Closed-form bounds for an acyclic C₁₄H₁₆ non-Kekulé diradical in the Hubbard model

The molecule is C₁₄H₁₆, with the SMILES [CH2]C(=C)C(C=CC=CC=C)=C([CH2])C=C. Its 14 carbons, numbered in that order, have one π orbital each, and the 13 bonds are 1–2–3, 4–5–…–10, 11–12, 13–14, 2–4, 4–11 and 11–13. The Hamiltonian is H = −t Σ hᵢⱼ + U Σ nᵢ↑nᵢ↓, where hᵢⱼ = Σσ (c†ᵢσ cⱼσ + h.c.) hops along a bond. Here t = 1 and U = 2, so energies are in units of t.

We bracket E₀, the lowest energy of this finite lattice model with 14 π electrons, from the bond graph and its spectrum. Working figures are rounded, while bounds come from interval arithmetic.

Bounds are rounded outwards (lower ones down, upper ones up), and working figures to the nearest. Gaps and percentages come from the printed bounds.

The graph is bipartite, with the eight atoms 1, 3, 4, 6, 8, 10, 12 and 13 on one sublattice and six on the other, so by Lieb's theorem the ground state has spin 1. Its adjacency matrix A has two zero eigenvalues, and the others are ±x, where y = x² solves y⁶ − 13y⁵ + 63y⁴ − 143y³ + 155y² − 72y + 11 = 0. So x = 2.2186, 1.7835, 1.5307, 1.2815, 0.7837 and 0.5452. Dropping the repulsion gives E₀ ≥ −2Σx ≥ −16.287.

Langer and Mattis's bound splits H − 7 by spin, into two copies of Tσ + 0.5Σsᵢ(nᵢσ − ½), where Tσ is one spin's hopping and sᵢ = 2nᵢ,−σ − 1 = ±1 is conserved. With s the diagonal matrix of those signs, each is at least −½tr√(A² + 0.25 − 0.5(As + sA)). Changing sign on one sublattice reverses only the last term, so by concavity it can be dropped:
E₀ ≥ 7 − tr√(A² + 0.25) ≈ 7 − 2(2.2742 + 1.8523 + 1.6103 + 1.3756 + 0.9296 + 0.7398) − 2×0.5 = −11.5636, and the certified bound is E₀ ≥ −11.564.

Counting closed walks avoids the eigenvalues. From tr A² = 26, Jensen's inequality gives E₀ ≥ 7 − 14√(13/7 + 0.25) ≥ −13.323. The graph has 13 bonds, 15 two-bond paths, 16 three-bond paths and three three-armed stars, so tr A⁴ = 2×13 + 4×15 = 86 and tr A⁶ = 2×13 + 12×15 + 6×16 + 12×3 = 338. The Gauss rule with these moments of y = x² has nodes at the roots of 11y² − 52y + 29, 0.646 and 4.081, with weights 9.064 and 4.936. It can only overestimate √(y + 0.25), whose fourth derivative is negative, so E₀ ≥ −11.853, which recovers 84% of the 1.759 that Jensen lost.

For upper bounds, let the two spins fill the negative levels of −A with opposite staggered potentials ±Δ. At Δ = 0.5, with ω = √(x² + Δ²), each eigenvalue ±x contributes −x²/ω to the hopping energy and Δ/ω to the total staggered moment.

x | eigenvalues | ω | x²/ω | Δ/ω
2.2186 | 2 | 2.274 | 2.165 | 0.220
1.7835 | 2 | 1.852 | 1.718 | 0.270
1.5307 | 2 | 1.610 | 1.455 | 0.311
1.2815 | 2 | 1.376 | 1.193 | 0.363
0.7837 | 2 | 0.930 | 0.660 | 0.538
0.5452 | 2 | 0.740 | 0.402 | 0.676
0.0000 | 2 | 0.500 | 0.000 | 1.000

The hopping energy is −15.186, and the moment per atom is m = 0.4826. Each atom's double occupancy is (1 − mᵢ²)/4, and uneven moments only lower the total, so this spin-density wave's repulsion is at most 7(1 − m²) ≈ 5.370, and E₀ ≤ −9.815. A self-consistent unrestricted determinant reaches −9.946, with |n↑ − n↓| = 0.72 (1, 3), 0.62 (12), 0.55 (10), 0.46 (14), 0.40 (8), 0.37 (6), 0.36 (4, 5), 0.34 (7), 0.32 (13), 0.31 (9) and 0.29 (2, 11) on the atoms in brackets.

A product of singlets puts the two-electron ground state on 2–4, 5–6, 7–8, 9–10, 11–12 and 13–14 (1 − √5 = −1.2361 each), and leaves one electron on each of atoms 1 and 3. The other seven bonds average to zero, so E₀ ≤ −7.416.

With the unrestricted determinant, −11.564 ≤ E₀ ≤ −9.946, a gap of 16% of that state's binding energy from separate atoms. Redoing the closed-form constructions at other U gives:

U | E₀ ≥ | ≤ spin-density wave | ≤ product of singlets | gap to the best of these
0.5 | −14.873 | −14.580 | −10.593 | 2.0%
1 | −13.626 | −12.903 | −9.369 | 5.6%
4 | −8.684 | −5.975 | −4.970 | 45%
8 | −5.564 | −3.178 | −2.832 | 75%
16 | −3.100 | −1.615 | −1.477 | 92%